The order of the low levels of two electrons on charges 5/2 and 3/2 at R = 2.5 bohr

Two electrons move in the continuum around fixed point charges: X(1) and X(2) are a distance R apart, where R = 2.5. In atomic units Ĥ = h₁ + h₂ + 1/r₁₂, with h = −∇²/2 − (5/2)/r_X(1) − (3/2)/r_X(2). Energies omit the Coulomb energy among the centres, (15/4)/2.5 = 1.5. The point group is C∞v, of whose rotations about the z axis only multiples of 45° are used to sort the states. Levels are numbered 1¹Σ⁺, 2¹Σ⁺, … in each sector. How much of their order can be proved?

Bounds are rounded outwards (lower ones down, upper ones up). Gaps come from the printed numbers.

The states of h below −0.395 are counted by the eigenvalues above 1 of its Birman–Schwinger kernel. Expanding that in 1300 Sturmians, with a bound on the rest, shows that eigenvalue number 30 is at most 0.98, so there are only 29: 9×σ + 6×π + 3×δ + φ. Gaussian orbitals |i⟩ approximate those, and 3×σ + 2×π more allow for correlation. Bounds on their residuals prove h ≥ Σ eᵢ|i⟩⟨i| − 0.395(1 − P), where P projects on all 36. These are the main ones used below, with their radius about the centre of charge, their mean inverse distance from each kind of centre (which shows where they sit) and their e:

orbital | √⟨r²⟩ | ⟨1/r_X(1)⟩ | ⟨1/r_X(2)⟩ | e
1σ | 1.14 | 2.49 | 0.41 | −3.732
2σ | 1.73 | 0.48 | 1.47 | −2.149
1π | 2.06 | 0.64 | 0.42 | −1.345
3σ | 2.00 | 0.68 | 0.71 | −1.220
4σ | 2.7 | 0.66 | 0.29 | −1.190
2π | 2.9 | 0.41 | 0.47 | −0.905
5σ | 3.6 | 0.31 | 0.47 | −0.872
1δ | 3.4 | 0.35 | 0.31 | −0.751

Without repulsion a configuration has its bare energy, the sum of its e. A state with an electron outside P is only known to lie above −3.732 − 0.395 = −4.127, a ceiling on every bound from these orbitals. Bazley's projection restores part of the repulsion: by Cauchy–Schwarz, 1/r₁₂ is at least the operator that is (Q r₁₂ Q)⁻¹ on a set Q of configurations and 0 elsewhere, so that replacement lowers every level. Here Q holds all 1296 products, and the true Ĥ in the same space gives upper bounds (21 s). Each gap is relative to the level's distance below the one-electron ion at −3.729.

level | leading configuration (uncertified) | its bare energy | lower | upper | gap
1¹Σ⁺ | (1σ)² 93% | −3.732 − 3.732 = −7.464 | −6.176 | −6.055 | 5.2%
1³Σ⁺ | 1σ 2σ 98% | −3.732 − 2.149 = −5.881 | −5.457 | −5.446 | 0.64%
2¹Σ⁺ | 1σ 2σ 94% | −3.732 − 2.149 = −5.881 | −5.428 | −5.405 | 1.4%
1³Π | 1σ 1π 88% | −3.732 − 1.345 = −5.077 | −4.571 | −4.557 | 1.7%
1¹Π | 1σ 1π 80% | −3.732 − 1.345 = −5.077 | −4.546 | −4.526 | 2.5%
2³Σ⁺ | 1σ 4σ 49% | −3.732 − 1.190 = −4.922 | −4.486 | −4.470 | 2.2%
3¹Σ⁺ | 1σ 4σ 52% | −3.732 − 1.190 = −4.922 | −4.439 | −4.406 | 4.9%
3³Σ⁺ | 1σ 3σ 46% | −3.732 − 1.220 = −4.952 | −4.424 | −4.404 | 3.0%
4¹Σ⁺ | 1σ 3σ 63% | −3.732 − 1.220 = −4.952 | −4.388 | −4.352 | 5.8%
4³Σ⁺ | 1σ 5σ 82% | −3.732 − 0.872 = −4.604 | −4.328 | −4.312 | 2.7%
5¹Σ⁺ | 1σ 5σ 63% | −3.732 − 0.872 = −4.604 | −4.317 | −4.293 | 4.3%
2³Π | 1σ 2π 81% | −3.732 − 0.905 = −4.637 | −4.272 | −4.258 | 2.6%
2¹Π | 1σ 2π 72% | −3.732 − 0.905 = −4.637 | −4.260 | −4.241 | 3.7%
1³Δ | 1σ 1δ 85% | −3.732 − 0.751 = −4.483 | −4.182 | −4.168 | 3.2%
1¹Δ | 1σ 1δ 85% | −3.732 − 0.751 = −4.483 | −4.181 | −4.168 | 3.0%

The same calculation puts every other level at −4.144 or above, so exactly 5·1 + 3·2 + 4·3 + 3·6 = 41 states lie lower, counting each level's spin and spatial degeneracy. The proved order is 1¹Σ⁺ < 1³Σ⁺ < 2¹Σ⁺ < 1³Π < 1¹Π < 2³Σ⁺ < {3¹Σ⁺, 3³Σ⁺} < 4¹Σ⁺ < {4³Σ⁺, 5¹Σ⁺} < {2³Π, 2¹Π} < {1³Δ, 1¹Δ}, with overlapping enclosures in braces. Repulsion puts 5¹Σ⁺ below 2¹Π, although 1σ 5σ starts 0.033 above 1σ 2π.

Separate Temple–Lehmann bounds with correlated Gaussians narrow 1¹Σ⁺ to [−6.06637943, −6.06637067], 1³Σ⁺ to [−5.4473354, −5.4473238] and 1³Π to [−4.559956, −4.559699].

Where one configuration makes up at least half of both a triplet and a singlet of the same symmetry, the best of these enclosures test Hund's rule. The means are those of the pure configuration in each spin:

configuration | levels | ⟨r₁₂⟩ | ⟨1/r₁₂⟩ | singlet − triplet | lower level
1σ 2σ | 1³Σ⁺, 2¹Σ⁺ | 2.49, 2.44 | 0.445, 0.486 | [0.0193238, 0.0423354] | triplet
1σ 1π | 1³Π, 1¹Π | 2.07, 1.96 | 0.579, 0.668 | [0.013699, 0.033956] | triplet
1σ 5σ | 4³Σ⁺, 5¹Σ⁺ | 3.96, 3.96 | 0.295, 0.307 | [−0.005, 0.035] | undecided
1σ 2π | 2³Π, 2¹Π | 3.07, 3.04 | 0.396, 0.421 | [−0.002, 0.031] | undecided
1σ 1δ | 1³Δ, 1¹Δ | 3.34, 3.34 | 0.346, 0.349 | [−0.013, 0.014] | undecided